Raising a lower bound a few operators at a time: 7 electrons in 6 orbitals of the cyanomethyl radical

The cyanomethyl radical (C₂H₂N, SMILES [CH2]C#N, with its heavy atoms numbered from the left). It lies in the yz plane. Bond lengths in Å: C2–N 1.16. We keep 7 electrons in 6 atom-centred combinations of ROHF/6-31G* orbitals of the doublet, and freeze the other 14. They are 1 = sp(N), 2 = px(C2), 3 = px(N), 4 = py(C2), 5 = py(N), 6 = px(C1).

Let a_p and b_p remove an up and a down electron from orbital p, and E_pq = a_p†a_q + b_p†b_q. Then H = Σ h_pq E_pq + ½ Σ (pq|rs) (E_pq E_rs − δ_qr E_ps) is defined by these rounded integrals, with h_pq = h_qp and (pq|rs) = (qp|rs) = (rs|pq). Any others are set to zero. That can drop small repulsion integrals, apart from their mean field, which we add to h. With that and the rounding, this H is only a model of the active space. Energies are in millihartree.
h11 = −3419, h22 = −2633, h33 = −3294, h44 = −2612, h55 = −3289, h66 = −1781, h23 = −158, h26 = −104, h45 = −161
(11|11) = 764, (11|22) = 323, (11|33) = 654, (11|44) = 324, (11|55) = 655, (11|66) = 180, (22|22) = 650, (22|33) = 385, (22|44) = 577, (22|55) = 374, (22|66) = 329, (33|33) = 736, (33|44) = 374, (33|55) = 662, (33|66) = 202, (44|44) = 640, (44|55) = 385, (44|66) = 322, (55|55) = 739, (55|66) = 205, (66|66) = 588
(12|12) = 5, (13|13) = 91, (14|14) = 5, (15|15) = 92, (23|23) = 8, (24|24) = 34, (26|26) = 5, (35|35) = 38, (45|45) = 8
(11|23) = −19, (11|26) = −10, (11|36) = 12, (11|45) = −22, (22|23) = −8, (22|26) = −7, (22|36) = −2, (22|45) = −7, (33|23) = −9, (33|26) = −12, (33|36) = 12, (33|45) = −11, (44|23) = −7, (44|26) = −7, (44|45) = −7, (55|23) = −9, (55|26) = −11, (55|36) = 10, (55|45) = −12, (66|23) = −9, (66|36) = 8, (66|45) = −10
(12|13) = −12, (13|16) = 3, (14|15) = −12, (23|45) = 5, (24|35) = 5

E₀ is the lowest energy of this finite-basis H for 7 electrons with total spin 1/2. ⟨H⟩ is linear in the moments γ_pq = ⟨E_pq⟩ and Γ(pq|rs) = ⟨E_pq E_rs⟩ − δ_qr γ_ps, the spin-free one- and two-electron reduced density matrices (RDMs). As H is real, we can take the state to be real, with γ_pq = γ_qp and Γ(pq|rs) = Γ(rs|pq) = Γ(qp|sr). Minimizing ⟨H⟩ over all values of the moments that meet a chosen set of necessary conditions is a semidefinite program, and gives a lower bound (the variational 2-RDM method, or bootstrap).

Our operators are the excitations E_pq, the triplet excitations M_pq = √6 b_p†a_q, the singlet pairs S_pq = b_q a_p + b_p a_q, the triplet pairs T_pq = √6 a_q a_p, the hole pairs S† and T†, and c_p = √2 a_p and c†. The square roots only clear fractions. Averaging a state over all directions of its spin leaves γ and Γ unchanged, so we always do so, for trial states too. Then γ and Γ determine the averages of our operators' products. Normal ordering gives
⟨E_pq†E_rs⟩ = δ_pr γ_qs + Γ(qp|rs)
⟨M_pq†M_rs⟩ = 3δ_pr γ_qs − Γ(qp|rs) − 2Γ(qs|rp)
⟨S_pq†S_rs⟩ = Γ(pr|qs) + Γ(ps|qr)
⟨T_pq†T_rs⟩ = Γ(pr|qs) − Γ(ps|qr)
For holes, add 2δ_pq w_rs + 2δ_rs w_pq − δ_ps w_rq − δ_rq w_ps to each Γ(pq|rs), where w = δ − γ.

The N-representability conditions that we impose are:
- Sum rules, two for the number of electrons and one for the total spin: Σ γ_pp = 7, Σ_r Γ(pq|rr) = 6γ_pq and Σ Γ(pq|qp) = −12.
- Box bounds: 0 ≤ γ_pp ≤ 2, 0 ≤ Γ(pp|qq) ≤ 4, and any other γ is within ±1 and Γ within ±2.
- ⟨A†A⟩ ≥ 0 for each single operator A above.
- The square O†O has ⟨O†O⟩ ≥ 0 for every real combination O of the operators in a chosen basis, so that their moment matrix ⟨A†B⟩ is positive semidefinite. It has a block for each type of operator, and the constant 1 counts as type E. Complete blocks give the P (S, T), Q (S†, T†) and G (E, M) conditions.

This H is small enough to diagonalize, so we do that first. To make a trial state, we take the main kets of the exact lowest state, and optimize and round their amplitudes. This trial state, which we don't normalize, gives an upper bound. In its kets, pq creates the singlet pair a_p†b_q† + a_q†b_p†, pp creates a_p†b_p†, and a lone p creates a_p†.
ψ = 50|11 23 45 6⟩ + 48|11 22 55 6⟩ + 46|11 33 45 6⟩ + 45|11 33 44 6⟩ + 40|11 23 55 6⟩ + 37|11 22 45 6⟩ + 31|11 23 44 6⟩ − 26|11 22 45 3⟩ + 26|11 33 55 6⟩ − 24|11 22 55 3⟩ − 22|11 45 66 3⟩ − 19|11 26 45 3⟩ − 19|11 55 66 3⟩ + 18|11 33 45 2⟩ − 17|11 26 55 3⟩ + 17|11 33 44 2⟩ − 16|11 22 44 3⟩ + 16|11 22 44 6⟩ − 15|11 55 66 2⟩ − 13|11 44 66 3⟩ − 11|11 26 44 3⟩ + 11|11 33 55 2⟩ − 11|11 45 66 2⟩ + 5|11 24 35 6⟩ − 5|11 44 66 2⟩ − 5|22 33 55 6⟩ − 4|33 44 55 6⟩ − 3|22 33 45 6⟩ − 3|23 44 55 6⟩ − |11 23 46 5⟩
Its energy is U ≈ −12534.418, and its correlation energy, counted from the determinant of its most occupied natural orbitals, is 82. The orbitals hold 2.00, 0.98, 1.06, 0.91, 1.09 and 0.97 electrons, each rounded separately. By the gap we mean U minus the lower bound, and by a gain or loss a rise or fall of the lower bound. We also solve with complete blocks beforehand, and use that bound and E₀ to judge our progress and decide when to stop.

We start with the operators that act only within orbitals {1, 6} or {2, 3, 4, 5}:
Complete blocks: c, c†
Block E: all but E12, E13, E14, E15, E21, E26, E31, E36, E41, E46, E51, E56, E62, E63, E64 and E65
Block M: all but M12, M13, M14, M15, M21, M26, M31, M36, M41, M46, M51, M56, M62, M63, M64 and M65
Block S: all but S12, S13, S14, S15, S26, S36, S46 and S56
Block S†: all but S12†, S13†, S14†, S15†, S26†, S36†, S46† and S56†
Block T: T16, T23, T24, T25, T34, T35, T45
Block T†: T16†, T23†, T24†, T25†, T34†, T35†, T45†
The bound is then −12851.

At each step we look for single operators or small groups that would rule out the current minimizer, and shortlist them, mainly by cheap estimates that use ψ. We try each candidate by solving again, and keep the one that raises the bound most per operator. Those that we show or work through are picked afterwards: the winner, and a sample that favours large gains and violations. Choices are made before rounding, and ties or very near ties are broken arbitrarily. Gains, losses and computed bounds follow from the rounded gaps, so a very small gain or loss shows as zero. Moments, matrix entries, weights and other diagnostics are each rounded from unrounded values, so they can disagree in the last digits, or show as zero when small. Numbers are computed in floating point unless they are called proved. Proved bounds are rounded outwards, and the windows between them come from the printed numbers, as do percentages. By the minimizer we mean the optimal moments, taken near their analytic centre if they aren't unique.

The dual solution is a certificate: it writes ⟨H⟩ as the bound plus nonnegative terms, such as weighted squares. A term's slack is its value in ψ, so the slacks add up to the gap and show where the bound, or ψ, falls short. In a tight certificate, an operator's square can therefore have a large weight only if the operator nearly annihilates ψ. A certificate's split into squares isn't unique, so squares that we quote in different places can come from different splits. In tables, O combines the new operators, and perhaps some already in the basis, so that its square has a negative average at the minimizer.

Step 1. The gap is 317. We try 28 candidates, and show 7.
Terms with most slack, taking at most one from each block: 20(2 − Γ(22|36)) has 44; the square of E66 − 0.2 E33 − 0.1 E22 − 0.6 + … with weight 206 has 34; 16(2 − Γ(36|44)) has 32.
The off-diagonal moments that lower the minimizer's energy most, relative to ψ, are γ26 = 0.71 (0.43 in ψ; coefficient −208 in ⟨H⟩, counting every term with this moment), Γ(33|36) = −2 (0.04 in ψ; coefficient 24 in ⟨H⟩) and Γ(11|36) = −2 (−0.04 in ψ; coefficient 24 in ⟨H⟩).
add | O | ⟨O†O⟩ | in ψ | gain
E36 | E36 + 0.8 E33 − 0.8 E44 | −5.2 | 0.64 | 98
M36 | M11 − 0.9 M36 | −10 | 1.3 | 31
M36, M62, M63 | M66 − 0.8 M62 + 0.6 M63 + 0.5 M36 | −22 | 1.5 | 135
M63 | M11 − 0.9 M63 | −10 | 1.5 | 37
M64 | M34 + M64 | −5.6 | 2.5 | 8
S13 | S13 + S16 | −6.0 | 2.0 | 18
S26† | S26† + S66† | −11 | 0.1 | 45
We keep E36, which moves an electron from px(C1) to px(N).

Step 2. The gap is 218.7. We try 24 candidates, and show 7.
Slack in each block or other part of the certificate, leaving out any that rounds to zero: box bounds 89, E 64, M 13, S 1, S† 9, c 27, c† 16.
Terms with most slack: the square of E66 − 0.56 E22 − 0.41 E44 + 0.27 + … with weight 98 has 37; 14(2 + Γ(26|66)) has 31.
Off the diagonal, the energy is lowered most by γ26 = 0.71 (0.43 in ψ; coefficient −208 in ⟨H⟩), Γ(26|33) = 2 (0.46 in ψ; coefficient −24 in ⟨H⟩), Γ(26|55) = 2 (0.48 in ψ; coefficient −22 in ⟨H⟩) and Γ(11|26) = 2 (0.87 in ψ; coefficient −20 in ⟨H⟩).
The minimizer has Γ(23|36) = −1.45 (−0.26 in ψ; coefficient 0 in ⟨H⟩), γ22 = 1.01, γ23 = 0.70, γ33 = 1.00, Γ(22|22) = 0.19, Γ(22|23) = 0.36, Γ(22|36) = 0.25, Γ(23|32) = 0.67 and Γ(36|63) = 0.09. For O = E23 + E63 − 0.7 E22,
⟨O†O⟩ = [γ33 + Γ(23|32)] + [γ33 + Γ(36|63)] + 0.49[γ22 + Γ(22|22)] + 2Γ(23|36) − 1.4[γ23 + Γ(22|23)] − 1.4Γ(22|36) = 1.67 + 1.09 + 0.59 − 2.90 − 1.48 − 0.35 = −1.38, against 0.49 in ψ.
Adding E63 gains 15.1.
Other candidates:
add | O | ⟨O†O⟩ | in ψ | gain
E26 | E26 − 0.7 E33 + 0.7 E66 | −5.5 | 0.73 | 68.0
M12 | M12 + M16 | −3.7 | 0.01 | 0.0
M62 | M62 − 0.9 M66 | −10 | 2.1 | 28.8
S26 | S26 + S66 | −8.0 | 1.7 | 30.6
S26† | S26† + S66† | −11 | 0.1 | 47.8
T36 | T23 + 0.9 T36 | −5.3 | 0.42 | 26.3
We keep E26, which moves an electron from px(C1) to px(C2).

If a square averages to −v at the minimizer, forcing it up to zero should raise the bound by about kv²/2, where k is its stiffness. A new operator often gains more than that, since it allows other squares too. One extra solve gives the stiffness of every square: 1/k = gᵀ(∇²Φ)⁻¹g, where g is the gradient of that average with respect to the independent moments, and Φ = −μ Σ log det is the interior-point solver's barrier, summed over the blocks and scalar inequalities, at the central path's point with μ = gap/200. These estimates can be a poor guide, so we leave them out at steps where box bounds account for much of the gap, and out of a step's table, or its set of worked examples, if that has an estimate far above the gap.

Step 3. The gap is 150.7. We try 24 candidates, and show 12.
(a) The minimizer has Γ(13|61) = −2 (0.02 in ψ; coefficient 6 in ⟨H⟩), γ33 = 1.02, γ36 = −0.01, γ66 = 1, Γ(13|31) = −1.00 and Γ(16|61) = −1.00. For O = E13 + E16,
⟨O†O⟩ = [γ33 + Γ(13|31)] + [γ66 + Γ(16|61)] + 2[γ36 + Γ(13|61)] = 0.02 + 0.00 − 4.02 = −4.00, against 0.01 in ψ.
Adding E13 would give the enlarged matrix the lowest eigenvalue −2.6, whose eigenvector's square has stiffness 49, which suggests a gain of 166, except that a gain can't exceed the gap. It gains 23.4.
(b) The minimizer has Γ(26|66) = 0.70 (0.19 in ψ; coefficient 0 in ⟨H⟩), γ26 = 0.70 (0.43 in ψ; coefficient −208 in ⟨H⟩), Γ(26|62) = −0.42 (−0.13 in ψ; coefficient 5 in ⟨H⟩), γ22 = 1.00 and Γ(66|66) = 0.00. For O = E62 − 0.9 E66,
⟨O†O⟩ = [γ22 + Γ(26|62)] + 0.81[γ66 + Γ(66|66)] − 1.8[γ26 + Γ(26|66)] = 0.58 + 0.81 − 2.52 = −1.13, against 0.60 in ψ.
Adding E62 would give eigenvalue −1.1 and stiffness 95, so we expect 57. It gains 69.7.
(c) The minimizer has Γ(13|16) = −2 (−0.01 in ψ; coefficient 6 in ⟨H⟩), γ11 = 1.99, Γ(11|33) = 2.01 and Γ(11|66) = 1.98. For O = M16 − 0.8 M31,
⟨O†O⟩ = [3γ66 − 2Γ(11|66) − Γ(16|61)] + 0.64[3γ11 − 2Γ(11|33) − Γ(13|31)] + 4.8Γ(13|16) = 0.04 + 1.89 − 9.60 = −7.67, against 1.8 in ψ.
Adding M31 would give eigenvalue −4.9 and stiffness 6.0, so we expect 72. It gains 11.6.
Gains from other candidates: E31 → 18.1; M13 → 23.3; M26 → 34.7; M65 → 0.0; S13 → 6.2; S26 → 60.4; S13† → 12.1; S36† → 18.4; T13† → 12.0.
We keep E62, which moves an electron from px(C2) to px(C1). The new certificate has E62 in the square of E66 − 0.45 E22 − 0.43 E62 − 0.06 + …, with weight 134, and its cross terms with E62 supply −108 of the coefficient −208 of γ26 in ⟨H⟩.

Step 4. The gap is 81.0. We try 24 candidates, and show 7.
Terms with most slack: the square of c2 − 0.8 c3 − 0.65 c6 with weight 96 has 15; 6.0(2 + Γ(13|61)) has 12.
(a) The minimizer has Γ(13|61) = −2 (0.02 in ψ; coefficient 6 in ⟨H⟩). For A = T13† and B = T16†,
⟨A†A⟩ = 6 − 3γ11 − 3γ33 + Γ(11|33) − Γ(13|31) = 0.01
⟨A†B⟩ = −3γ36 + Γ(11|36) − Γ(13|61) = 2.04, ⟨B†B⟩ = 6 − 3γ11 − 3γ66 + Γ(11|66) − Γ(16|61) = 0.03
So O = A − B has ⟨O†O⟩ = −4.0, against 0.01 in ψ.
Adding T13† gains 12.1.
(b) The minimizer has Γ(13|61) = −2 (0.02 in ψ; coefficient 6 in ⟨H⟩), γ33 = 1.01, γ36 = −0.06, γ66 = 1.01, Γ(13|31) = −1.00 and Γ(16|61) = −1.01. For O = E13 + E16,
⟨O†O⟩ = [γ33 + Γ(13|31)] + [γ66 + Γ(16|61)] + 2[γ36 + Γ(13|61)] = 0.01 + 0.00 − 4.12 = −4.11, against 0.01 in ψ.
Adding E13 gains 23.7.
Gains from other candidates: M13 → 23.6; M26 → 13.4; M31 → 11.6; M36 → 21.1; S13† → 12.4.
We keep E13, which moves an electron from px(N) to sp(N). Since E13 puts an electron into the nearly full sp(N), it nearly annihilates ψ, and its square averages to only 0.0034 there. The new certificate has E13 in the square of E13 + 0.12 E16 + 0.12 E61, with weight 25, and its cross terms with E13 supply all of the coefficient 6 of Γ(13|61) in ⟨H⟩.

Step 5. The gap is 57.3. We try 24 candidates, and show 10.
Slack by part: E 20, M 8, S 5, S† 10, c 14.
Terms with most slack: the square of c2 − 0.8 c3 − 0.65 c6 with weight 93 has 14; the square of E22 + 0.88 E44 + 0.76 E66 − 2.41 + … with weight 173 has 10.
(a) The minimizer has Γ(12|61) = 0 (−0.43 in ψ; coefficient 0 in ⟨H⟩), Γ(11|26) = 1.23 (0.87 in ψ; coefficient −20 in ⟨H⟩), γ11 = 1.98, γ22 = 1.01, Γ(11|11) = 1.98, Γ(22|66) = 0.87 and Γ(26|62) = −0.07. For O = M11 + 0.6 M62,
⟨O†O⟩ = [3γ11 − 3Γ(11|11)] + 0.36[3γ22 − 2Γ(22|66) − Γ(26|62)] − 1.2[Γ(11|26) + 2Γ(12|61)] = 0.00 + 0.49 − 1.48 = −0.99, against 0.49 in ψ.
Adding M62 would give eigenvalue −1.9 and stiffness 0.063, so we expect 0.1. It gains 3.8.
(b) The minimizer has Γ(23|36) = −1.03 (−0.26 in ψ; coefficient 0 in ⟨H⟩) and Γ(33|36) = −0.16 (0.04 in ψ; coefficient 24 in ⟨H⟩). For A = S36†, B = S23† and C = S33†,
⟨A†A⟩ = 2 − γ33 − γ66 + Γ(33|66) + Γ(36|63) = 0.23
⟨A†B⟩ = −γ26 + Γ(23|36) + Γ(26|33) = −1.02, ⟨B†B⟩ = 2 − γ22 − γ33 + Γ(22|33) + Γ(23|32) = 1.24
⟨A†C⟩ = −2γ36 + 2Γ(33|36) = −0.21, ⟨B†C⟩ = −2γ23 + 2Γ(23|33) = −0.78, ⟨C†C⟩ = 4 − 4γ33 + 2Γ(33|33) = 0.54
So O = A + 0.8B + 0.7C has ⟨O†O⟩ = −1.5, against 0.17 in ψ.
Adding S36† would give eigenvalue −0.93 and stiffness 11, so we expect 4.8. It gains 7.3.
(c) The minimizer has Γ(23|36) = −1.03 (−0.26 in ψ; coefficient 0 in ⟨H⟩), γ23 = 0.77, γ33 = 1.01, Γ(23|26) = 0.46, Γ(23|32) = 0.48, Γ(26|63) = −0.16 and Γ(36|63) = −0.75. For O = E63 + 0.6 E23 − 0.5 E62,
⟨O†O⟩ = [γ33 + Γ(36|63)] + 0.36[γ33 + Γ(23|32)] + 0.25[γ22 + Γ(26|62)] + 1.2Γ(23|36) − [γ23 + Γ(26|63)] − 0.6Γ(23|26) = 0.26 + 0.54 + 0.24 − 1.24 − 0.61 − 0.28 = −1.09, against 0.24 in ψ.
Adding E63 would give eigenvalue −0.95 and stiffness 54, so we expect 24. It gains 16.2.
Gains from other candidates: E46 → 0.0; M26 → 13.6; M46 → 0.0; M65 → 0.0; S36 → 6.0; S26† → 15.4; T56† → 0.0.
We keep E63, which moves an electron from px(N) to px(C1).

Step 6. The gap is 41.1. We try 26 candidates, and show 7.
Terms with most slack: the square of M22 − 0.76 M23 − 0.68 M44 − 0.66 M55 + … with weight 22 has 9; the square of c2 − 0.8 c3 − 0.6 c6 with weight 55 has 8; the square of E22 + 0.73 E44 + 0.46 E66 − 1.96 + … with weight 294 has 4.3.
Off the diagonal, the energy is lowered most by γ26 = 0.52 (0.43 in ψ; coefficient −208 in ⟨H⟩), Γ(11|36) = −0.27 (−0.04 in ψ; coefficient 24 in ⟨H⟩), Γ(35|53) = −0.67 (−0.57 in ψ; coefficient 38 in ⟨H⟩) and Γ(26|33) = 0.60 (0.46 in ψ; coefficient −24 in ⟨H⟩).
The minimizer has Γ(12|61) = 0 (−0.43 in ψ; coefficient 0 in ⟨H⟩) and Γ(11|26) = 1.03 (0.87 in ψ; coefficient −20 in ⟨H⟩). For A = S12† and B = S16†,
⟨A†A⟩ = 2 − γ11 − γ22 + Γ(11|22) + Γ(12|21) = 0.01
⟨A†B⟩ = −γ26 + Γ(11|26) + Γ(12|61) = 0.51, ⟨B†B⟩ = 2 − γ11 − γ66 + Γ(11|66) + Γ(16|61) = 0
So O = A − B has ⟨O†O⟩ = −1.0, against less than 0.01 in ψ.
Adding S12† would give eigenvalue −0.50 and stiffness 0.10, so we expect less than 0.1. It gains 0.0. The new minimizer satisfies this square mainly by moving Γ(12|61) from 0 to −0.51.
Other candidates:
add | lowest eigenvector of the enlarged matrix | eigenvalue −v | eigenvector's square in ψ | k | kv²/2 | gain
M26 | 0.6 M26 + 0.5 M11 − 0.3 M22 + 0.2 M55 + … | −1.1 | 0.20 | 0.041 | <0.1 | 9.1
M36 | 0.5 M32 − 0.5 M36 − 0.4 M22 − 0.4 M33 + … | −0.50 | 0.11 | 0.33 | <0.1 | 8.2
S26 | 0.6 S22 + 0.5 S66 − 0.5 S26 − 0.2 S33 + … | −0.23 | 0.041 | 2.6 | 0.1 | 5.8
S56 | 0.7 S56 − 0.5 S24 − 0.4 S25 + 0.3 S34 + … | −0.43 | 0.080 | 0.10 | <0.1 | 0.0
S26† | 0.7 S66† + 0.5 S26† + 0.5 S22† + 0.1 S23† + … | −0.28 | 0.048 | 2.9 | 0.1 | 9.3
T56† | 0.8 T25† − 0.4 T56† − 0.3 T34† + 0.2 T24† + … | −0.20 | 0.052 | 0.23 | <0.1 | 0.0
We keep S26†, which puts a singlet pair into px(C2) and px(C1). The new certificate has S26† in the square of S66† + 0.75 S26† + 0.21 S22† − 0.17 S23† + …, with weight 49, and its cross terms with S26† supply −178 of the coefficient −208 of γ26 in ⟨H⟩.

Step 7. The gap is 31.8. We try 27 candidates, and show 8.
The minimizer has Γ(12|61) = 0 (−0.43 in ψ; coefficient 0 in ⟨H⟩). For A = S12† and B = S16†,
⟨A†A⟩ = 2 − γ11 − γ22 + Γ(11|22) + Γ(12|21) = 0.01
⟨A†B⟩ = −γ26 + Γ(11|26) + Γ(12|61) = 0.45, ⟨B†B⟩ = 2 − γ11 − γ66 + Γ(11|66) + Γ(16|61) = 0
So O = A − B has ⟨O†O⟩ = −0.89, against 0.003 in ψ.
Adding S12† would give eigenvalue −0.44 and stiffness 0.079, so we expect less than 0.1. It gains 0.0. The new minimizer satisfies this square mainly by moving Γ(12|61) from 0 to −0.45.
Other candidates:
add | eigenvector | −v | in ψ | k | kv²/2 | gain
M26 | 0.6 M26 + 0.5 M11 − 0.3 M22 + 0.2 M55 + … | −1.0 | 0.21 | 0.030 | <0.1 | 8.0
M36 | 0.6 M32 − 0.4 M36 − 0.4 M33 − 0.3 M22 + … | −0.40 | 0.11 | 0.19 | <0.1 | 6.8
M62 | 0.6 M62 + 0.6 M11 + 0.4 M55 + 0.3 M44 + … | −1.0 | 0.29 | 0.025 | <0.1 | 0.0
S26 | 0.5 S66 − 0.5 S26 + 0.4 S22 + 0.4 S44 + … | −0.21 | 0.030 | 54 | 1.2 | 2.4
S46 | 0.6 S46 − 0.5 S24 − 0.4 S25 + 0.3 S34 + … | −0.34 | 0.065 | 0.082 | <0.1 | 0.0
S36† | 0.7 S36† + 0.5 S11† + 0.3 S22† − 0.3 S66† + … | −0.29 | 0.015 | 1.0 | <0.1 | 3.0
T36 | 0.9 T23 + 0.5 T36 + 0.1 T45 | −0.23 | 0.041 | 2.6 | 0.1 | 8.2
We keep T36, which takes a triplet pair from px(N) and px(C1). To see why T23 and T36 go together, note that T23|11 22 45 3⟩ = T36|11 23 45 6⟩. These kets have amplitudes −26 and 50 in ψ, so they cancel in T23 + 0.52 T36. Its square averages to 0.052 in ψ, against 0.34 for T23 alone. The new certificate has T36 in the square of T23 + 0.48 T36, with weight 47.

Step 8. The gap is 23.57. We try 26 candidates, and show 8.
Terms with most slack: the square of M22 − 0.89 M23 + 0.84 M32 − 0.62 M55 + … with weight 22 has 4.3; the square of S11† + 0.2 S55† + 0.11 S66† + 0.11 S26† + … with weight 131 has 3.0.
(a) The minimizer has γ26 = 0.48 (0.43 in ψ; coefficient −208 in ⟨H⟩) and γ33 = 1.077 (1.057 in ψ). For A = T23† and B = T36†,
⟨A†A⟩ = 6 − 3γ22 − 3γ33 + Γ(22|33) − Γ(23|32) = 0.19
⟨A†B⟩ = 3γ26 + Γ(23|36) − Γ(26|33) = 0.65, ⟨B†B⟩ = 6 − 3γ33 − 3γ66 + Γ(33|66) − Γ(36|63) = 1.53
So O = A − 0.4B has ⟨O†O⟩ = −0.085, against 0.031 in ψ.
Adding T36† would give eigenvalue −0.10 and stiffness 230, so we expect 1.2. It gains 1.20.
(b) The minimizer has Γ(26|66) = 0.23 (0.19 in ψ; coefficient 0 in ⟨H⟩) and Γ(24|64) = 0.06 (0.00 in ψ; coefficient 0 in ⟨H⟩). For A = S66, B = S26, C = S44 and D = S55,
⟨A†A⟩ = 2Γ(66|66) = 0.22
⟨A†B⟩ = 2Γ(26|66) = 0.46, ⟨B†B⟩ = Γ(22|66) + Γ(26|62) = 0.86
⟨A†C⟩ = 2Γ(46|46) = −0.04, ⟨B†C⟩ = 2Γ(24|64) = 0.11, ⟨C†C⟩ = 2Γ(44|44) = 0.58
⟨A†D⟩ = 2Γ(56|56) = 0.04, ⟨B†D⟩ = 2Γ(25|65) = −0.07, ⟨C†D⟩ = 2Γ(45|45) = 0.63, ⟨D†D⟩ = 2Γ(55|55) = 0.90
So O = A − 0.6B + 0.6C − 0.4D has ⟨O†O⟩ = −0.16, against 0.055 in ψ.
Adding S26 would give eigenvalue −0.16 and stiffness 81, so we expect 1.0. It gains 1.77.
Gains from other candidates: E31 → 0.43; E46 and E56 → 0.39; M26 → 0.41; M62 → 0.00; S36† → 1.34; T12† → 0.00.
We keep S26, which takes a singlet pair from px(C2) and px(C1). The new certificate has S26 in the square of S66 − 0.63 S26 + 0.39 S22 − 0.31 S23 + …, with weight 15.

Step 9. The gap is 21.80. We try 27 candidates, and show 13.
(a) The minimizer has Γ(13|16) = −0.146 (−0.01 in ψ; coefficient 6 in ⟨H⟩), γ11 = 1.979, γ33 = 1.08, γ66 = 0.97, Γ(11|11) = 1.98, Γ(33|66) = 1.00 and Γ(36|63) = −0.67. For O = S11† + 0.7 S36†,
⟨O†O⟩ = [4 − 4γ11 + 2Γ(11|11)] + 0.49[2 − γ33 − γ66 + Γ(33|66) + Γ(36|63)] + 2.8Γ(13|16) = 0.04 + 0.14 − 0.41 = −0.23, against 0.11 in ψ.
Adding S36† would give eigenvalue −0.26 and stiffness 2.4, so we expect 0.08. It gains 1.63.
(b) The minimizer has γ26 = 0.47 (0.43 in ψ; coefficient −208 in ⟨H⟩) and γ33 = 1.081 (1.057 in ψ). For A = T23† and B = T36†,
⟨A†A⟩ = 6 − 3γ22 − 3γ33 + Γ(22|33) − Γ(23|32) = 0.188
⟨A†B⟩ = 3γ26 + Γ(23|36) − Γ(26|33) = 0.62, ⟨B†B⟩ = 6 − 3γ33 − 3γ66 + Γ(33|66) − Γ(36|63) = 1.51
So O = A − 0.4B has ⟨O†O⟩ = −0.066, against 0.031 in ψ.
Adding T36† would give eigenvalue −0.070 and stiffness 260, so we expect 0.64. It gains 0.79.
(c) The minimizer has Γ(12|61) = 0 (−0.43 in ψ; coefficient 0 in ⟨H⟩). For A = M11 and B = M26,
⟨A†A⟩ = 3γ11 − 3Γ(11|11) = 0.01
⟨A†B⟩ = −Γ(11|26) − 2Γ(12|61) = −0.99, ⟨B†B⟩ = 3γ66 − 2Γ(22|66) − Γ(26|62) = 1.19
So O = A + 0.6B has ⟨O†O⟩ = −0.75, against 0.48 in ψ.
Adding M26 would give eigenvalue −1.0 and stiffness 0.018, so we expect 0.01. It gains 1.02.
Gains from other candidates: E12 → 0.08; M31 → 0.18; M36 → 1.15; M62 → 0.00; S12 and S13 → 0.00; S46 → 0.00; S56 → 0.00; T26 → 0.57; T12† → 0.00; T56† → 0.00.
We keep S36†, which puts a singlet pair into px(N) and px(C1). The new certificate has S36† in the square of S33† − 0.97 S36† − 0.61 S26† + 0.42 S23† + …, with weight 7.0, and its cross terms with S36† supply −5.6 of the coefficient −24 of Γ(26|33) in ⟨H⟩.

Step 10. The gap is 20.17. We try 26 candidates.
Slack by part: single operators 0.1, E 6.0, M 5.3, S 1.3, S† 5.5, T 2.0.
Off the diagonal, the energy is lowered most by γ26 = 0.48 (0.43 in ψ; coefficient −208 in ⟨H⟩), Γ(35|53) = −0.63 (−0.57 in ψ; coefficient 38 in ⟨H⟩) and Γ(11|26) = 0.98 (0.87 in ψ; coefficient −20 in ⟨H⟩).
As a check, we then solve for each operator not yet in block E, with these gains: E12 → 0.00; E14 → 0.00; E15 → 0.00; E21 → 0.01; E31 → 0.01; E41 → 0.00; E46 → 0.00; E51 → 0.00; E56 → 0.00; E64 → 0.00; E65 → 0.00.
And for each not yet in block M: M12 → 0.00; M13 → 0.00; M14 → 0.00; M15 → 0.00; M21 → 0.00; M26 → 0.38; M31 → 0.00; M36 → 0.48; M41 → 0.00; M46 → 0.00; M51 → 0.00; M56 → 0.00; M62 → 0.02; M63 → 0.18; M64 → 0.00; M65 → 0.00.
And for each not yet in block S: S12 → 0.00; S13 → 0.00; S14 → 0.00; S15 → 0.00; S36 → 0.12; S46 → 0.00; S56 → 0.00.
And for each not yet in block T†: T12† → 0.00; T13† → 0.05; T14† → 0.00; T15† → 0.00; T26† → 0.11; T36† → 1.10; T46† → 0.00; T56† → 0.00.
The best of these is also the best of our candidates. We keep T36†, which puts a triplet pair into px(N) and px(C1).

Steps 11 and 12, showing only what we keep:
step | gap | add | O | ⟨O†O⟩ | in ψ | gain
11 | 19.07 | M26, M62 | M11 + 0.5 M26 + 0.5 M62 | −1.5 | 0.53 | 1.35
12 | 17.72 | S36 | S22 − 0.9 S36 − 0.7 S55 − 0.6 S23 + 0.6 S45 | −0.066 | 0.093 | 0.40

Step 13. The gap is 17.32. We try 25 candidates, and show 6.
Terms with most slack: the square of M22 − 0.6 M23 + 0.46 M32 − 0.28 M26 + … with weight 45 has 4.3; the square of E22 + 0.66 E44 + 0.56 E66 − 1.92 + … with weight 318 has 2.3.
Gains from some candidates: E46 → 0.00; E56 → 0.00; M12 → 0.00; M36 → 0.05; S56 → 0.00; T13† → 0.13.
A larger group can help where its members can't. So when progress is slow, we may also add many of a block's operators at once, and repeatedly drop those that the certificate needs least. Of the groups along the way that are small enough for one step (never over 14) and keep over 15% of the gain that the pruning starts with, we take the one that gains most per operator. Blocks that are hardly violated or lack fewer than four operators are left out. A dash means that the operators added gain too little to be worth pruning, or that pruning left no such group.
block | lowest eigenvalue if complete | missing operators | gain from all | group left by pruning | its gain | per operator
E | −0.088 | 11 | 3.31 | E46, E64 | 2.71 | 1.36
M | −0.093 | 14 | 0.84 | M14, M15, M51 | 0.40 | 0.13
S | −0.028 | 6 | 0.00 | – | – | –
S† | −0.085 | 6 | 0.49 | S12†, S13†, S14†, S15†, S46†, S56† | 0.49 | 0.082
T | −0.075 | 7 | 0.01 | – | – | –
T† | −0.050 | 7 | 0.33 | – | – | –
We keep E46 and E64.

Step 14, showing only what we keep:
step | gap | add | O | ⟨O†O⟩ | in ψ | gain
14 | 14.61 | E56 | E56 + 0.9 E46 | −0.084 | 0.053 | 0.26

With 16 operators added, the bound is −12548.77 and the gap is 14.35. We stop here, because little is left to gain in this way.

To judge what completing one block would gain, we can add up kv²/2 over the negative eigenvectors that it would have at the last minimizer:
block | lowest eigenvalue | Σ kv²/2 | gain
E | −0.035 | 0.14 | 0.34
M | −0.065 | 0.56 | 1.01
S | −0.036 | 0.20 | 0.24
S† | −0.035 | 0.15 | 0.24
T | −0.0032 | 0.01 | 0.03
T† | −0.018 | 0.11 | 0.14
Completing every block, which gives all of P, Q and G, would leave a gap of 12.67. Adding the T1 and T2 conditions as well, ⟨O†O + OO†⟩ ≥ 0 for every cubic O, would leave 4.06.

To see which of the first 13 choices still matter, we take each out of the final basis in turn:
operators | gain when added | loss if removed now
E36 | 98 | 2.93
E26 | 68.0 | 1.71
E62 | 69.7 | 1.68
E13 | 23.7 | 12.17
E63 | 16.2 | 0.49
S26† | 9.3 | 1.12
T36 | 8.2 | 0.35
S26 | 1.77 | 1.27
S36† | 1.63 | 1.19
T36† | 1.10 | 0.00
M26, M62 | 1.35 | 2.26
S36 | 0.40 | 0.28
E46, E64 | 2.71 | 2.97

Call an orbital full if it holds over 1.5 electrons in ψ, empty if under 0.5, and otherwise half-full. This is what the bound loses when a whole class of operators is taken out of the basis, leaving aside the constant and any linear operators:
block | takes electrons from | puts them into | operators | loss
E | full | full | 1 | 0.00
E | half-full | full | 2 | 12.17
E | half-full | half-full | 24 | 441
E | full | half-full | 1 | 0.00
M | full | full | 1 | 138.2
M | half-full | full | 1 | 0.00
M | half-full | half-full | 19 | 165.4
M | full | half-full | 1 | 0.00
S | full, full | – | 1 | 0.58
S | full, half-full | – | 1 | 0.00
S | half-full, half-full | – | 13 | 2.89
S† | – | full, full | 1 | 97.2
S† | – | full, half-full | 1 | 0.00
S† | – | half-full, half-full | 13 | 100.8
T | full, half-full | – | 1 | 0.00
T | half-full, half-full | – | 7 | 0.35
T† | – | full, half-full | 1 | 0.00
T† | – | half-full, half-full | 7 | 0.00

The sum-of-squares certificate for the conditions that we chose, rounded to rational numbers and verified in exact arithmetic, proves E₀ ≥ −12548.78. These are some of its main squares:
weight | operator | slack
307 | E22 + 0.65 E44 + 0.46 E66 − 1.87 + … | 2.0
130 | E66 + 0.39 E44 − 0.35 E33 − 0.67 + … | 0.4
81 | E44 + 0.4 E54 − 0.34 E45 − 1.04 + … | 0.4
39 | E55 − 0.86 E33 − 0.57 E54 + 0.53 E32 + … | 0.4
29 | M22 − 0.64 M23 + 0.47 M32 − 0.31 M26 + … | 2.5
17 | M55 + 0.63 M44 + 0.48 M33 − 0.43 M32 + … | 0.7
The operator E44 − 0.9 E45 takes an electron from the antibonding combination of py(C2) and py(N), φ4 − 0.9φ5 (where φ_p is orbital p), which holds only 0.06 electrons. So its square averages to only 0.16 in ψ, against 1.2 for E44 alone.
The operator E55 − 1.1 E54 takes an electron from the antibonding combination of py(N) and py(C2), φ5 − 1.1φ4, which holds only 0.06 electrons. So its square averages to only 0.19 in ψ, against 1.6 for E55 alone.
Note that M23|11 33 45 6⟩ = M22|11 23 45 6⟩. These kets have amplitudes 46 and 50 in ψ, so they cancel in M23 − 0.92 M22. Its square averages to 0.46 in ψ, against 1.3 for M23 alone.

With the trial state, we have proved −12548.78 ≤ E₀ ≤ −12534.41, a window of 14.37, or 18% of ψ's correlation energy. Our earlier diagonalization gave E₀ ≈ −12536.14, so the lower bound is off by 12.64 and the upper by 1.73.